Is there a gap in a qutrit chain with the moves 01 ↔ 02 and 12 ↔ 22?

Each site of an infinite chain has the states |0⟩, |1⟩, |2⟩, and H = Σhᵢ, where hᵢ acts on 2 consecutive sites as P₁ + P₂ + P₃, with orthogonal projectors on
P₁: |01⟩ − |02⟩
P₂: |12⟩ − |22⟩
P₃: the span of |00⟩, |20⟩, |21⟩
Bound Δ, the infimum of the positive spectrum over all finite defects and domain walls between zero-energy states.

All bounds are rounded outwards (lower ones down, upper ones up). The percentage width comes from the printed bounds, as does the percentage after “at least”, which is rounded down.

The moves conserve the count N(1) + N(2). Up to period 3, the repeating pattern on which no term acts is 1.

Upper bounds. H maps a finite defect in such patterns only to other shapes and positions of it, and any positive level among these is at least Δ. A search of hundreds of defects for low levels gave these examples:
- …111 000 111… and …111 0002 111… form a closed class, which stays in place. On it 2H = [[5,−1], [−1,7]]. Here the lowest level is (6 − √2)/2 ≤ 2.293.
- …111 00 111… and …111 002 111… form a closed class, which stays in place. On it 2H = [[3,−1], [−1,5]]. Here the lowest level is (4 − √2)/2 ≤ 1.293.
- …111 0 111… and …111 02 111… form a closed class, which stays in place. On it 2H = [[1,−1], [−1,3]]. Here the lowest level is (2 − √2)/2 ≤ 0.292894.

On 3 sites, h₁+h₂ splits the strings on which it acts into connected classes:
000 (and 1 more with this spectrum): 2
001 002 (and 3 more with this spectrum): [[3,−1], [−1,3]]/2, eigenvalues 1, 2
010 020 (and 1 more with this spectrum): [[1,−1], [−1,3]]/2, characteristic polynomial 2x² − 4x + 1, eigenvalues (2 − √2)/2, (2 + √2)/2
012 022: [[1,−1], [−1,1]], eigenvalues 0, 2
100 (and 2 more with this spectrum): 1
101 102: [[1,−1], [−1,1]]/2, eigenvalues 0, 1
112 122 212 222: [[1,−1,0,0], [−1,2,0,−1], [0,0,3,−1], [0,−1,−1,2]]/2, characteristic polynomial 8x⁴ − 32x³ + 40x² − 16x + 1, eigenvalues 0.0761, 0.617, 1.38, 1.92

A short certificate, checked exactly, is M = 0.78{h₁,h₂} + 0.22{h₂,h₃} + {h₁,h₃} + ΣᵢΣ_P aᵢ(P) Pᵢ ≥ 0, where h = ΣP:
projector | a₁, a₂, a₃ | 1 − Σa
P₁ | 0.55, 0.16, 0.02 | 0.27
P₂ | −0.2, 0.6, 0.33 | 0.27
P₃ | 0.01, 0.56, 0.16 | 0.27
The anticommutators have total weight 1 at each distance up to 2, as in H², and farther terms commute and have products ≥ 0. So the translates of M add up to at most H² − 0.27H, and Δ ≥ 0.27.

Lower bounds. Let εₘ be the least nonzero level of m consecutive terms with open ends. Terms more than 1 apart commute, so their products are ≥ 0, and ‖h‖ ≤ 1. Squaring the block and adding its translates, as Knabe did, then gives Δ ≥ (mεₘ − 1)/(m − 1), which no length below makes positive. Gosset and Mozgunov's weights j(m + 1 − j) on the terms give (ε₇ − 1/12) at m = 7. More flexibly, a semidefinite program makes Σᵢⱼhᵢhⱼ/(m − |i − j|) − γΣhᵢ/m + Y⊗1 − 1⊗Y ≥ 0 on the block, where Y acts on the excited states of m − 1 terms, within each class of strings that they connect. Over all translates Y cancels and only distant products are missing, so H² ≥ γH and Δ ≥ γ.
m | largest matrix | εₘ ≥ | in the class of | Gosset–Mozgunov | unknowns in Y | γ | seconds
2 | 4 | 0.0761 | 112 | none | 5 | fails (≈ −0.65) | 0.02
3 | 8 | 0.1084 | 1112 | none | 35 | 0.292893 | 0.09
4 | 16 | 0.1139 | 11112 | none | – | not run | 0.04
5 | 32 | 0.1145 | 111112 | none | – | not run | 0.1
6 | 64 | 0.1145 | 1111112 | 0.00762 | – | not run | 0.2
7 | 128 | 0.1145 | 11111112 | 0.0311 | – | not run | 0.6

What mattered at m = 3. Each version of that inequality is limited by a worst block state (uncertified), whose products at distance 0, 1, … add up to about the best γ, in units of its energy. With Y = 0 it has 11, 56, 33% of its energy on successive terms, whereas Y forces equal shares.
version | % of its energy in the leading parts of h | products by distance | γ
Y = 0 | P₂: 85, P₃: 15 | 1.000, −1.378, 0.122 | none
no products beyond distance 1 | P₁: 50, P₃: 50 | 1.000, −0.707 | 0.292893
full | P₁: 50, P₃: 50 | 1.000, −0.707, ≈0 | 0.292893

So 0.292893 ≤ Δ ≤ 0.292894, a width of under 0.001% of the upper bound. The level ε₇ ≤ 0.1146, with ≈0, ≈0, <1, 3, 15, 51, 31% of its energy on successive terms, lies at least 60% below Δ: the ends put it inside the bulk gap.